Order of two Bloch levels at k = (0, 1, 0) in a body-centred orthorhombic lattice with space group Imm2

A particle in the infinite continuum has H = −∇² + V, with

V = −0.2 C₁ − 0.2 C₂ + 0.2 C₃
C₁ = cos x cos y
C₂ = cos y cos z
C₃ = cos x sin z

The coordinates are the phases bᵢ·r of the conventional cell's reciprocal basis, so ∇² = ∂x² + 0.75∂y² + 1.25∂z², with energies in units of ħ²b₁²/2m. Reciprocal vectors G = (h, j, l) have integer entries with h + j + l even, and |G|² = h² + 0.75j² + 1.25l².

At Bloch vector k = (0, 1, 0), sector A is even under (x, y, z) → (−x, y, z), and odd under (x, −y, z). Sector B is even under (−x, y, z) and (−x, −y, z). Bound their lowest levels, E_A and E_B, and Δ = E_B − E_A.

Bounds and percentage ranges are rounded outwards (lower limits down, upper ones up). Percentages, and bounds on Δ for this V, come from the printed numbers.

Term by term V ≥ −(0.2×1 + 0.2×1 + 0.2×1) = −0.6, and subdividing the cell proves V ≥ v = −0.483.

Sector A has symmetrized waves of kinetic energy 0.75, 3, 3, …, of which ten are needed.

function | kinetic energy t | mean square
f₁ = sin y | 0.75 | 1/2
f₂ = cos x sin y sin z | 3 | 1/8
f₃ = cos x sin 2y | 4 | 1/4
f₄ = sin 2y sin z | 4.25 | 1/4
f₅ = sin 2y cos z | 4.25 | 1/4
f₆ = cos 2x sin y | 4.75 | 1/4
f₇ = sin y cos 2z | 5.75 | 1/4
f₈ = cos 2x sin 2y sin z | 8.25 | 1/8
f₉ = cos x sin 2y sin 2z | 9 | 1/8
f₁₀ = cos 2x sin y cos 2z | 9.75 | 1/8

C₁f₁ = (1/2) f₃
C₂f₁ = (1/2) f₅
C₃f₁ = f₂
Vf₁ = 0.2 f₂ − 0.1 f₃ − 0.1 f₅
C₁f₂ = (1/4) f₄ + (1/4) f₈
C₂f₂ = (1/4) f₉
C₃f₂ = (1/4) f₁ + (1/4) f₆ − (1/4) f₇ − (1/4) f₁₀
Vf₂ = 0.05 f₁ − 0.05 f₄ + 0.05 f₆ − 0.05 f₇ − 0.05 f₈ − 0.05 f₉ − 0.05 f₁₀

So f₁ has energy θ = 0.75, and squared couplings (after normalization) w₂ = 0.2²/4 = 0.01, w₃ = 0.1²/2 = 0.005 and w₅ = 0.1²/2 = 0.005. Orthogonal to f₁ and f₂, H ≥ t + v ≥ 3 − 0.483 = 2.517. So E = 0.7421 is a lower bound if the Schur complement of H − E on f₁ and f₂ is nonnegative. Each other function lowers that by at most the product of its couplings over t + v − E, which leaves 1/2 × [[a, b], [b, c]], with
a = 0.0079 − 0.005/2.7749 − 0.005/3.0249 ≥ 0.00444
c = 0.564475 − 0.00125/3.0249 − 0.00125/3.5249 − 0.00125/4.5249 − 0.000625/7.0249 − 0.000625/7.7749 − 0.000625/8.5249 ≥ 0.56318
b = 0.05
As a > 0 and ac ≥ b², E_A ≥ 0.7421. From above, f₁ + u f₂ has energy (0.75 + 0.1 u + 0.75 u²)/(1 + 0.25 u²), and u = −0.089 gives E_A ≤ 0.7456.

Sector B starts at t = 0.75, 1, 1.25, …, of which ten are needed.

function | t | mean square
g₁ = cos y | 0.75 | 1/2
g₂ = cos x | 1 | 1/2
g₃ = cos z | 1.25 | 1/2
g₄ = sin z | 1.25 | 1/2
g₅ = cos x cos y cos z | 3 | 1/8
g₆ = cos x cos y sin z | 3 | 1/8
g₇ = cos x cos 2y | 4 | 1/4
g₈ = cos 2y cos z | 4.25 | 1/4
g₉ = cos 2x cos y | 4.75 | 1/4
g₁₀ = cos 2x sin z | 5.25 | 1/4

C₁g₁ = (1/2) g₂ + (1/2) g₇
C₂g₁ = (1/2) g₃ + (1/2) g₈
C₃g₁ = g₆
Vg₁ = −0.1 g₂ − 0.1 g₃ + 0.2 g₆ − 0.1 g₇ − 0.1 g₈
C₁g₂ = (1/2) g₁ + (1/2) g₉
C₂g₂ = g₅
C₃g₂ = (1/2) g₄ + (1/2) g₁₀
Vg₂ = −0.1 g₁ + 0.1 g₄ − 0.2 g₅ − 0.1 g₉ + 0.1 g₁₀

Here θ = 0.75, and w₂ = 0.1² = 0.01, w₃ = 0.1² = 0.01, w₆ = 0.2²/4 = 0.01, w₇ = 0.1²/2 = 0.005 and w₈ = 0.1²/2 = 0.005. Keeping g₁ and g₂, with E = 0.632 below 1.25 − 0.483:
a = 0.118 − 0.01/0.135 − 0.01/1.885 − 0.005/2.885 − 0.005/3.135 ≥ 0.0352
c = 0.368 − 0.01/0.135 − 0.01/1.885 − 0.005/3.635 − 0.005/4.135 ≥ 0.286
b = −0.1
As a > 0 and ac ≥ b², E_B ≥ 0.632. From above, g₁ + u g₂ has energy (0.75 − 0.2 u + u²)/(1 + u²), and u = 0.35 gives E_B ≤ 0.715.

So far −0.1136 ≤ Δ ≤ −0.0271, which already puts B lower. Now let P project on a sector's n functions of least kinetic energy, listed above or not. Ritz's upper bound ignores the rest. Schur's lower bound keeps the couplings to them, but lowers V to −0.483 among them. Aronszajn's lowers W = V + 0.483 ≥ 0 to WP(PWP)⁻¹PW, and also bounds the second level, which Temple's inequality needs.

sector | n | Ritz (upper) | Schur | Aronszajn | Temple | (upper − best lower)/splitting | time
A | 1 | 0.7500 | 0.7409 | 0.7410 | 0.7386 | 17% | 4 ms
A | 3 | 0.7456 | 0.7421 | 0.7421 | 0.7410 | 6.5% | 4 ms
A | 7 | 0.7425933 | 0.7425849 | 0.7425850 | 0.7425680 | 0.015% | 4 ms
A | 16 | 0.74258630 | 0.74258549 | 0.74258549 | 0.74258309 | 0.0015% | 5 ms
B | 1 | 0.75 | 0.47 | 0.49 | no bound | 481% | 4 ms
B | 4 | 0.6969 | 0.6868 | 0.6872 | 0.6209 | 18% | 4 ms
B | 9 | 0.68891 | 0.68844 | 0.68844 | 0.68279 | 0.87% | 6 ms
B | 24 | 0.6884900 | 0.6884887 | 0.6884887 | 0.6884531 | 0.0024% | 6 ms
B | 56 | 0.68848877 | 0.68848876 | 0.68848876 | 0.68848875 | 1.8×10⁻⁵% | 10 ms

Hence −0.05409754 ≤ Δ ≤ −0.05409672, and B is lower. Among all the levels at this k (uncertified), E_A is band 2 and E_B is band 1.

First-order perturbation theory gives Δ = 0, missing the splitting. Second order gives 0.75 − 0.01/2.25 − 0.005/3.25 − 0.005/3.5 ≈ 0.74258852 for A, which is provably too high, by 0.0041% to 0.0057% of |Δ|. For B it gives 0.75 − 0.01/0.25 − 0.01/0.5 − 0.01/2.25 − 0.005/3.25 − 0.005/3.5 ≈ 0.68258852, which is provably too low, by about 11% of |Δ|.

With λV in place of V, the two unrounded second-order sums predict Δ ≈ −0.06 λ².

λ | predicted | certified Δ
−1 | −0.0600 | [−0.0541, −0.0540]
0.25 | −0.00375 | [−0.00373, −0.00372]
0.5 | −0.0150 | [−0.0146, −0.0145]
1 | −0.0600 | [−0.0541, −0.0540]
2 | −0.240 | [−0.178, −0.177]
4 | −0.960 | [−0.494, −0.493]